The curvature of the energy in N for the spin-1/2 XXZ model on a graph of six sites and nine bonds

The bonds ⟨ij⟩ are 1–2, 2–3, 2–4, 3–4, 3–5, 3–6, 4–5, 4–6, 5–6. H = Σ J [Δ SᵢᶻSⱼᶻ − SᵢˣSⱼˣ − SᵢʸSⱼʸ], in the sector whose total Sᶻ is N below its maximum. With E(N) the lowest eigenvalue, is G = E(N + 1) + E(N − 1) − 2E(N) positive?
  (a) N = 3; J = 4; Δ = 3
  (b) N = 3; J = 4; Δ = 1

Bounds are rounded outwards (lower ones down, upper ones up). Percentages come from the rounded numbers as printed.

(a) Take N = 2. No off-diagonal element is positive, so by Perron–Frobenius some ground state is nonnegative and has every symmetry. Up to the site permutations (3 4) and (5 6), the amplitudes (with their weights) are ψ₁ on ↓↓↑↑↑↑ (1), ψ₂ on ↓↑↓↑↑↑ (2), ψ₃ on ↓↑↑↑↓↑ (2), ψ₄ on ↑↓↓↑↑↑ (2), ψ₅ on ↑↓↑↑↓↑ (2), ψ₆ on ↑↑↓↓↑↑ (1), ψ₇ on ↑↑↓↑↓↑ (4), ψ₈ on ↑↑↑↑↓↓ (1). The weight w counts the configurations that share an amplitude. H is symmetric for the squared norm Σ wψ², and ⟨H⟩ = Σ wψ(Hψ)/Σ wψ². On the amplitudes, H acts as
  (Hψ)₁ = 15ψ₁ − 4ψ₂
  (Hψ)₂ = −2ψ₁ − 5ψ₂ − 4ψ₃ − 2ψ₄
  (Hψ)₃ = −4ψ₂ + ψ₃ − 2ψ₅
  (Hψ)₄ = −2ψ₂ − 5ψ₄ − 4ψ₅ − 2ψ₆
  (Hψ)₅ = −2ψ₃ − 4ψ₄ − 11ψ₅ − 4ψ₇
  (Hψ)₆ = −4ψ₄ − 9ψ₆ − 8ψ₇
  (Hψ)₇ = −2ψ₅ − 2ψ₆ − 7ψ₇ − 2ψ₈
  (Hψ)₈ = −8ψ₇ + 3ψ₈
For any positive ψ, the lowest level is a weighted average of the entry-by-entry ratios Hψ/ψ, as the overlap of ψ with that nonnegative ground state shows. So the least ratio is a lower bound (Barta), while ⟨H⟩ is an upper bound. ψ = (1, 6, 6, 19, 32, 31, 16, 7) gives Hψ = (−9, −94, −82, −297, −504, −483, −252, −107), with ratios of about −9, −15.67, −13.67, −15.63, −15.75, −15.58, −15.75, −15.29. The least gives E(2) ≥ −63/4 = −15.75, and ⟨H⟩ = (−9 − 1128 − 984 − 11286 − 32256 − 14973 − 16128 − 749)/(1 + 72 + 72 + 722 + 2048 + 961 + 1024 + 49) ≤ −15.6623.

Take N = 3. The amplitudes (with their weights) are ψ₁ on ↓↓↓↑↑↑ (2), ψ₂ on ↓↓↑↑↓↑ (2), ψ₃ on ↓↑↓↓↑↑ (1), ψ₄ on ↓↑↓↑↓↑ (4), ψ₅ on ↓↑↑↑↓↓ (1), ψ₆ on ↑↓↓↓↑↑ (1), ψ₇ on ↑↓↓↑↓↑ (4), ψ₈ on ↑↓↑↑↓↓ (1), ψ₉ on ↑↑↓↓↓↑ (2), ψ₁₀ on ↑↑↓↑↓↓ (2). Now
  (Hψ)₁ = ψ₁ − 4ψ₂ − 2ψ₃
  (Hψ)₂ = −4ψ₁ − 5ψ₂ − 4ψ₄
  (Hψ)₃ = −4ψ₁ − 15ψ₃ − 8ψ₄ − 2ψ₆
  (Hψ)₄ = −2ψ₂ − 2ψ₃ − 13ψ₄ − 2ψ₅ − 2ψ₇
  (Hψ)₅ = −8ψ₄ − 3ψ₅ − 2ψ₈
  (Hψ)₆ = −2ψ₃ − 3ψ₆ − 8ψ₇
  (Hψ)₇ = −2ψ₄ − 2ψ₆ − 13ψ₇ − 2ψ₈ − 2ψ₉
  (Hψ)₈ = −2ψ₅ − 8ψ₇ − 15ψ₈ − 4ψ₁₀
  (Hψ)₉ = −4ψ₇ − 5ψ₉ − 4ψ₁₀
  (Hψ)₁₀ = −2ψ₈ − 4ψ₉ + ψ₁₀
ψ = (5, 7, 40, 22, 15, 15, 22, 40, 7, 5) gives Hψ = (−103, −143, −826, −454, −301, −301, −454, −826, −143, −103), with ratios of about −20.6, −20.43, −20.65, −20.64, −20.07, −20.07, −20.64, −20.65, −20.43, −20.6. The least gives E(3) ≥ −20.65, and ⟨H⟩ = (−1030 − 2002 − 33040 − 39952 − 4515 − 4515 − 39952 − 33040 − 2002 − 1030)/(50 + 98 + 1600 + 1936 + 225 + 225 + 1936 + 1600 + 98 + 50) ≤ −20.6034.

Take N = 4. The amplitudes (with their weights) are ψ₁ on ↓↓↓↓↑↑ (1), ψ₂ on ↓↓↓↑↓↑ (4), ψ₃ on ↓↓↑↑↓↓ (1), ψ₄ on ↓↑↓↓↓↑ (2), ψ₅ on ↓↑↓↑↓↓ (2), ψ₆ on ↑↓↓↓↓↑ (2), ψ₇ on ↑↓↓↑↓↓ (2), ψ₈ on ↑↑↓↓↓↓ (1). Now
  (Hψ)₁ = 3ψ₁ − 8ψ₂
  (Hψ)₂ = −2ψ₁ − 7ψ₂ − 2ψ₃ − 2ψ₄
  (Hψ)₃ = −8ψ₂ − 9ψ₃ − 4ψ₅
  (Hψ)₄ = −4ψ₂ − 11ψ₄ − 4ψ₅ − 2ψ₆
  (Hψ)₅ = −2ψ₃ − 4ψ₄ − 5ψ₅ − 2ψ₇
  (Hψ)₆ = −2ψ₄ + ψ₆ − 4ψ₇
  (Hψ)₇ = −2ψ₅ − 4ψ₆ − 5ψ₇ − 2ψ₈
  (Hψ)₈ = −4ψ₇ + 15ψ₈
ψ = (7, 16, 31, 32, 19, 6, 6, 1) gives Hψ = (−107, −252, −483, −504, −297, −82, −94, −9), with ratios of about −15.29, −15.75, −15.58, −15.75, −15.63, −13.67, −15.67, −9. The least gives E(4) ≥ −63/4 = −15.75, and ⟨H⟩ = (−749 − 16128 − 14973 − 32256 − 11286 − 984 − 1128 − 9)/(49 + 1024 + 961 + 2048 + 722 + 72 + 72 + 1) ≤ −15.6623.

Hence G ≥ −15.75 − 15.75 − 2·(−20.6034) = 9.7068 and G ≤ −15.6623 − 15.6623 − 2·(−20.65) = 9.9754, a range of 2.7% of the uncertified numerical value 9.875. So G > 0, and at any chemical potential μ strictly between −4.8534 and 4.8534, E − μN is lower at N = 3 than at 2 or 4.

(b) Take N = 2. Up to the site permutations (3 4) and (5 6), the amplitudes (with their weights) are ψ₁ on ↓↓↑↑↑↑ (1), ψ₂ on ↓↑↓↑↑↑ (2), ψ₃ on ↓↑↑↑↓↑ (2), ψ₄ on ↑↓↓↑↑↑ (2), ψ₅ on ↑↓↑↑↓↑ (2), ψ₆ on ↑↑↓↓↑↑ (1), ψ₇ on ↑↑↓↑↓↑ (4), ψ₈ on ↑↑↑↑↓↓ (1). Now
  (Hψ)₁ = 5ψ₁ − 4ψ₂
  (Hψ)₂ = −2ψ₁ − 3ψ₂ − 4ψ₃ − 2ψ₄
  (Hψ)₃ = −4ψ₂ − ψ₃ − 2ψ₅
  (Hψ)₄ = −2ψ₂ − 3ψ₄ − 4ψ₅ − 2ψ₆
  (Hψ)₅ = −2ψ₃ − 4ψ₄ − 5ψ₅ − 4ψ₇
  (Hψ)₆ = −4ψ₄ − 3ψ₆ − 8ψ₇
  (Hψ)₇ = −2ψ₅ − 2ψ₆ − 5ψ₇ − 2ψ₈
  (Hψ)₈ = −8ψ₇ + ψ₈
ψ = (3, 12, 11, 27, 35, 36, 26, 17) gives Hψ = (−33, −140, −129, −317, −409, −424, −306, −191), with ratios of about −11, −11.67, −11.73, −11.74, −11.69, −11.78, −11.77, −11.24. The least gives E(2) ≥ −106/9 ≥ −11.7778, and ⟨H⟩ = (−99 − 3360 − 2838 − 17118 − 28630 − 15264 − 31824 − 3247)/(9 + 288 + 242 + 1458 + 2450 + 1296 + 2704 + 289) ≤ −11.7193.

Take N = 3. The amplitudes (with their weights) are ψ₁ on ↓↓↓↑↑↑ (2), ψ₂ on ↓↓↑↑↓↑ (2), ψ₃ on ↓↑↓↓↑↑ (1), ψ₄ on ↓↑↓↑↓↑ (4), ψ₅ on ↓↑↑↑↓↓ (1), ψ₆ on ↑↓↓↓↑↑ (1), ψ₇ on ↑↓↓↑↓↑ (4), ψ₈ on ↑↓↑↑↓↓ (1), ψ₉ on ↑↑↓↓↓↑ (2), ψ₁₀ on ↑↑↓↑↓↓ (2). Now
  (Hψ)₁ = −ψ₁ − 4ψ₂ − 2ψ₃
  (Hψ)₂ = −4ψ₁ − 3ψ₂ − 4ψ₄
  (Hψ)₃ = −4ψ₁ − 5ψ₃ − 8ψ₄ − 2ψ₆
  (Hψ)₄ = −2ψ₂ − 2ψ₃ − 7ψ₄ − 2ψ₅ − 2ψ₇
  (Hψ)₅ = −8ψ₄ − ψ₅ − 2ψ₈
  (Hψ)₆ = −2ψ₃ − ψ₆ − 8ψ₇
  (Hψ)₇ = −2ψ₄ − 2ψ₆ − 7ψ₇ − 2ψ₈ − 2ψ₉
  (Hψ)₈ = −2ψ₅ − 8ψ₇ − 5ψ₈ − 4ψ₁₀
  (Hψ)₉ = −4ψ₇ − 3ψ₉ − 4ψ₁₀
  (Hψ)₁₀ = −2ψ₈ − 4ψ₉ − ψ₁₀
ψ = (11, 16, 39, 32, 26, 26, 32, 39, 16, 11) gives Hψ = (−153, −220, −547, −450, −360, −360, −450, −547, −220, −153), with ratios of about −13.91, −13.75, −14.03, −14.06, −13.85, −13.85, −14.06, −14.03, −13.75, −13.91. The least gives E(3) ≥ −225/16 = −14.0625, and ⟨H⟩ = (−3366 − 7040 − 21333 − 57600 − 9360 − 9360 − 57600 − 21333 − 7040 − 3366)/(242 + 512 + 1521 + 4096 + 676 + 676 + 4096 + 1521 + 512 + 242) ≤ −14.0058.

Take N = 4. The amplitudes (with their weights) are ψ₁ on ↓↓↓↓↑↑ (1), ψ₂ on ↓↓↓↑↓↑ (4), ψ₃ on ↓↓↑↑↓↓ (1), ψ₄ on ↓↑↓↓↓↑ (2), ψ₅ on ↓↑↓↑↓↓ (2), ψ₆ on ↑↓↓↓↓↑ (2), ψ₇ on ↑↓↓↑↓↓ (2), ψ₈ on ↑↑↓↓↓↓ (1). Now
  (Hψ)₁ = ψ₁ − 8ψ₂
  (Hψ)₂ = −2ψ₁ − 5ψ₂ − 2ψ₃ − 2ψ₄
  (Hψ)₃ = −8ψ₂ − 3ψ₃ − 4ψ₅
  (Hψ)₄ = −4ψ₂ − 5ψ₄ − 4ψ₅ − 2ψ₆
  (Hψ)₅ = −2ψ₃ − 4ψ₄ − 3ψ₅ − 2ψ₇
  (Hψ)₆ = −2ψ₄ − ψ₆ − 4ψ₇
  (Hψ)₇ = −2ψ₅ − 4ψ₆ − 3ψ₇ − 2ψ₈
  (Hψ)₈ = −4ψ₇ + 5ψ₈
ψ = (17, 26, 36, 35, 27, 11, 12, 3) gives Hψ = (−191, −306, −424, −409, −317, −129, −140, −33), with ratios of about −11.24, −11.77, −11.78, −11.69, −11.74, −11.73, −11.67, −11. The least gives E(4) ≥ −106/9 ≥ −11.7778, and ⟨H⟩ = (−3247 − 31824 − 15264 − 28630 − 17118 − 2838 − 3360 − 99)/(289 + 2704 + 1296 + 2450 + 1458 + 242 + 288 + 9) ≤ −11.7193.

Hence G ≥ −11.7778 − 11.7778 − 2·(−14.0058) = 4.456 and G ≤ −11.7193 − 11.7193 − 2·(−14.0625) = 4.6864, a range of 5.0% of the numerical value 4.573. So G > 0, and at any chemical potential μ strictly between −2.228 and 2.228, E − μN is lower at N = 3 than at 2 or 4.